Anticommuting sets for the Majorana–Hubbard model on a graph of six sites and seven bonds

The γᵢ are Hermitian, with γᵢγⱼ + γⱼγᵢ = 2δᵢⱼ, and act on 8 states, of both fermion parities. A string is a Hermitian product such as iγ₁γ₂, and squares to 1. Enclose the lowest eigenvalue E₀ of
  (a) H = 3iγ₁γ₂ + 3iγ₂γ₃ − iγ₂γ₄ + iγ₃γ₄ + 3iγ₃γ₅ − iγ₄γ₅ + 3iγ₅γ₆ − γ₁γ₂γ₃γ₅ + 2γ₁γ₂γ₄γ₅ + 3γ₂γ₃γ₄γ₅ + 3γ₃γ₄γ₅γ₆
  (b) H = iγ₁γ₂ + iγ₂γ₃ + iγ₂γ₄ + iγ₃γ₄ + iγ₃γ₅ + iγ₄γ₅ + iγ₅γ₆ + 3γ₂γ₃γ₅γ₆

Bounds are rounded outwards (lower ones down, upper ones up). Percentages come from the rounded numbers as printed.

(a) Giving each term its own lowest eigenvalue, E₀ ≥ −24. These terms anticommute:
  iγ₁γ₂ with iγ₂γ₃, iγ₂γ₄, γ₂γ₃γ₄γ₅
  iγ₂γ₃ with iγ₂γ₄, iγ₃γ₄, iγ₃γ₅, γ₁γ₂γ₄γ₅, γ₃γ₄γ₅γ₆
  iγ₂γ₄ with iγ₃γ₄, iγ₄γ₅, γ₁γ₂γ₃γ₅, γ₃γ₄γ₅γ₆
  iγ₃γ₄ with iγ₃γ₅, iγ₄γ₅, γ₁γ₂γ₃γ₅, γ₁γ₂γ₄γ₅
  iγ₃γ₅ with iγ₄γ₅, iγ₅γ₆, γ₁γ₂γ₄γ₅
  iγ₄γ₅ with iγ₅γ₆, γ₁γ₂γ₃γ₅
  iγ₅γ₆ with γ₁γ₂γ₃γ₅, γ₁γ₂γ₄γ₅, γ₂γ₃γ₄γ₅
  γ₁γ₂γ₃γ₅ with γ₁γ₂γ₄γ₅, γ₂γ₃γ₄γ₅
  γ₁γ₂γ₄γ₅ with γ₂γ₃γ₄γ₅
  γ₂γ₃γ₄γ₅ with γ₃γ₄γ₅γ₆
A sum Σ aP of mutually anticommuting strings squares to Σ a², so it is at least −√(Σ a²). Splitting the terms into such groups,
  3iγ₁γ₂ + 3iγ₂γ₃ − iγ₂γ₄ ≥ −√(9 + 9 + 1) = −√19
  iγ₃γ₄ − γ₁γ₂γ₃γ₅ − iγ₄γ₅ ≥ −√(1 + 1 + 1) = −√3
  3iγ₃γ₅ + 2γ₁γ₂γ₄γ₅ + 3iγ₅γ₆ ≥ −√(9 + 4 + 9) = −√22
  3γ₂γ₃γ₄γ₅ + 3γ₃γ₄γ₅γ₆ ≥ −√(9 + 9) = −3√2
and E₀ ≥ −3√2 − √3 − √19 − √22 ≥ −15.0241.

Putting a = ⟨P⟩ gives Σ⟨P⟩² ≤ 1 on any such set. These inequalities can be added with weights, even where the sets overlap. The weighted sets
  3 × {iγ₁γ₂, iγ₂γ₃, iγ₂γ₄}
  2 × {iγ₂γ₃, iγ₃γ₄, iγ₃γ₅, γ₁γ₂γ₄γ₅}
  2 × {iγ₃γ₅, iγ₄γ₅, iγ₅γ₆}
  2 × {iγ₅γ₆, γ₁γ₂γ₃γ₅, γ₁γ₂γ₄γ₅, γ₂γ₃γ₄γ₅}
  3 × {γ₂γ₃γ₄γ₅, γ₃γ₄γ₅γ₆}
add up to 3⟨iγ₁γ₂⟩² + 5⟨iγ₂γ₃⟩² + 3⟨iγ₂γ₄⟩² + 2⟨iγ₃γ₄⟩² + 4⟨iγ₃γ₅⟩² + 2⟨iγ₄γ₅⟩² + 4⟨iγ₅γ₆⟩² + 2⟨γ₁γ₂γ₃γ₅⟩² + 4⟨γ₁γ₂γ₄γ₅⟩² + 5⟨γ₂γ₃γ₄γ₅⟩² + 3⟨γ₃γ₄γ₅γ₆⟩² ≤ 12. By Cauchy–Schwarz, with each squared coupling divided by its coefficient in that sum,
  ⟨H⟩² ≤ 12·(9/3 + 9/5 + 1/3 + 1/2 + 9/4 + 1/2 + 9/4 + 1/2 + 4/4 + 9/5 + 9/3) = 1016/5,
so E₀ ≥ −14.2549.

For an upper bound, start from the state with iγ₁γ₂ = iγ₃γ₅ = −1, iγ₄γ₆ = 1. With c = cos θ and s = sin θ, U = exp(iθG/2) has U†PU = cP + i·sPG if P anticommutes with G. Apply U in turn for
  G = iγ₄γ₅, c₁ = 3/5, s₁ = −4/5
  G = iγ₂γ₆, c₂ = 12/13, s₂ = 5/13
  G = iγ₃γ₄, c₃ = 4/5, s₃ = 3/5
  G = iγ₁γ₃, c₄ = 40/41, s₄ = −9/41
Only products of the fixed strings have nonzero means in the starting state, so ⟨iγ₁γ₂⟩ = ⟨γ₃γ₄γ₅γ₆⟩ = −c₂c₄ − c₁s₂s₃s₄ = −2319/2665, ⟨iγ₂γ₃⟩ = −c₁s₂s₃c₄ + c₂s₄ = −180/533, ⟨iγ₂γ₄⟩ = c₁s₂c₃ = 12/65, ⟨iγ₃γ₄⟩ = s₁c₄ = −32/41, ⟨iγ₃γ₅⟩ = −c₁c₃c₄ = −96/205, ⟨iγ₄γ₅⟩ = −c₁s₃ = −9/25, ⟨iγ₅γ₆⟩ = s₁c₂ = −48/65, ⟨γ₁γ₂γ₃γ₅⟩ = −c₁c₂c₃ = −144/325, ⟨γ₁γ₂γ₄γ₅⟩ = −c₁c₂s₃c₄ − s₂s₄ = −639/2665, ⟨γ₂γ₃γ₄γ₅⟩ = −s₂c₄ + c₁c₂s₃s₄ = −5972/13325. This gives ⟨H⟩ = 3·(−2319/2665) + 3·(−180/533) − 12/65 − 32/41 + 3·(−96/205) + 9/25 + 3·(−48/65) + 144/325 + 2·(−639/2665) + 3·(−5972/13325) + 3·(−2319/2665) = −6311/533 ≤ −11.8405.

Hence −14.2549 ≤ E₀ ≤ −11.8405, a gap of 20% of the trial energy's depth below the spectrum's mean (at 0). Numerically (uncertified) E₀ ≈ −12.0940, so the lower bound has 90% of the slack. In the numerical ground state the sets have Σ⟨P⟩² ≈ 0.96, 0.97, 0.97, 0.99, 0.89. Equality in the bound would need, among other things, ⟨iγ₄γ₅⟩ ≈ 0.42, ⟨γ₁γ₂γ₃γ₅⟩ ≈ 0.42 and ⟨iγ₃γ₅⟩ ≈ −0.63, where that state has −0.42, −0.35 and −0.48.

(b) Term by term, E₀ ≥ −10. These terms anticommute:
  iγ₁γ₂ with iγ₂γ₃, iγ₂γ₄, γ₂γ₃γ₅γ₆
  iγ₂γ₃ with iγ₂γ₄, iγ₃γ₄, iγ₃γ₅
  iγ₂γ₄ with iγ₃γ₄, iγ₄γ₅, γ₂γ₃γ₅γ₆
  iγ₃γ₄ with iγ₃γ₅, iγ₄γ₅, γ₂γ₃γ₅γ₆
  iγ₃γ₅ with iγ₄γ₅, iγ₅γ₆
  iγ₄γ₅ with iγ₅γ₆, γ₂γ₃γ₅γ₆
Grouping the terms,
  iγ₁γ₂ + iγ₂γ₃ ≥ −√(1 + 1) = −√2
  iγ₂γ₄ + iγ₃γ₄ + iγ₄γ₅ + 3γ₂γ₃γ₅γ₆ ≥ −√(1 + 1 + 1 + 9) = −2√3
  iγ₃γ₅ + iγ₅γ₆ ≥ −√(1 + 1) = −√2
and E₀ ≥ −2√2 − 2√3 ≥ −6.2926.

The weighted sets
  3 × {iγ₂γ₃, iγ₃γ₄, iγ₃γ₅}
  3 × {iγ₃γ₅, iγ₄γ₅, iγ₅γ₆}
  5 × {iγ₁γ₂, iγ₂γ₄, γ₂γ₃γ₅γ₆}
  4 × {iγ₂γ₄, iγ₃γ₄, iγ₄γ₅, γ₂γ₃γ₅γ₆}
add up to 5⟨iγ₁γ₂⟩² + 3⟨iγ₂γ₃⟩² + 9⟨iγ₂γ₄⟩² + 7⟨iγ₃γ₄⟩² + 6⟨iγ₃γ₅⟩² + 7⟨iγ₄γ₅⟩² + 3⟨iγ₅γ₆⟩² + 9⟨γ₂γ₃γ₅γ₆⟩² ≤ 15. By Cauchy–Schwarz,
  ⟨H⟩² ≤ 15·(1/5 + 1/3 + 1/9 + 1/7 + 1/6 + 1/7 + 1/3 + 9/9) = 1531/42,
so E₀ ≥ −6.0376.

For an upper bound, start from the uniform mixture with iγ₂γ₃ = iγ₅γ₆ = −1. Apply U in turn for
  G = iγ₂γ₅, c₁ = 15/17, s₁ = −8/17
  G = iγ₃γ₄, c₂ = 24/25, s₂ = 7/25
  G = γ₁γ₃γ₅γ₆, c₃ = 24/25, s₃ = 7/25
  G = γ₂γ₄γ₅γ₆, c₄ = 40/41, s₄ = −9/41
Then ⟨iγ₁γ₂⟩ = −c₂s₃c₄ = −1344/5125, ⟨iγ₂γ₃⟩ = −c₁c₂c₃c₄ = −13824/17425, ⟨iγ₂γ₄⟩ = −c₁s₂ = −21/85, ⟨iγ₃γ₄⟩ = c₂c₃s₄ = −5184/25625, ⟨iγ₃γ₅⟩ = s₁c₂c₄ = −1536/3485, ⟨iγ₄γ₅⟩ = s₁s₂c₃ = −1344/10625, ⟨iγ₅γ₆⟩ = −c₁ = −15/17, ⟨γ₂γ₃γ₅γ₆⟩ = −c₂c₃c₄ = −4608/5125. This gives ⟨H⟩ = −1344/5125 − 13824/17425 − 21/85 − 5184/25625 − 1536/3485 − 1344/10625 − 15/17 + 3·(−4608/5125) ≤ −5.6519.

Hence −6.0376 ≤ E₀ ≤ −5.6519, a gap of 6.8% of the trial energy's depth below the spectrum's mean (at 0). Numerically E₀ ≈ −5.8878, so the upper bound has 61% of the slack. In the ground state the sets have Σ⟨P⟩² ≈ 0.92, 1.00, 0.97, 0.98. Equality in the bound would need, among other things, ⟨iγ₄γ₅⟩ ≈ −0.35, ⟨iγ₂γ₄⟩ ≈ −0.28 and ⟨iγ₁γ₂⟩ ≈ −0.50, where that state has −0.20, −0.20 and −0.44.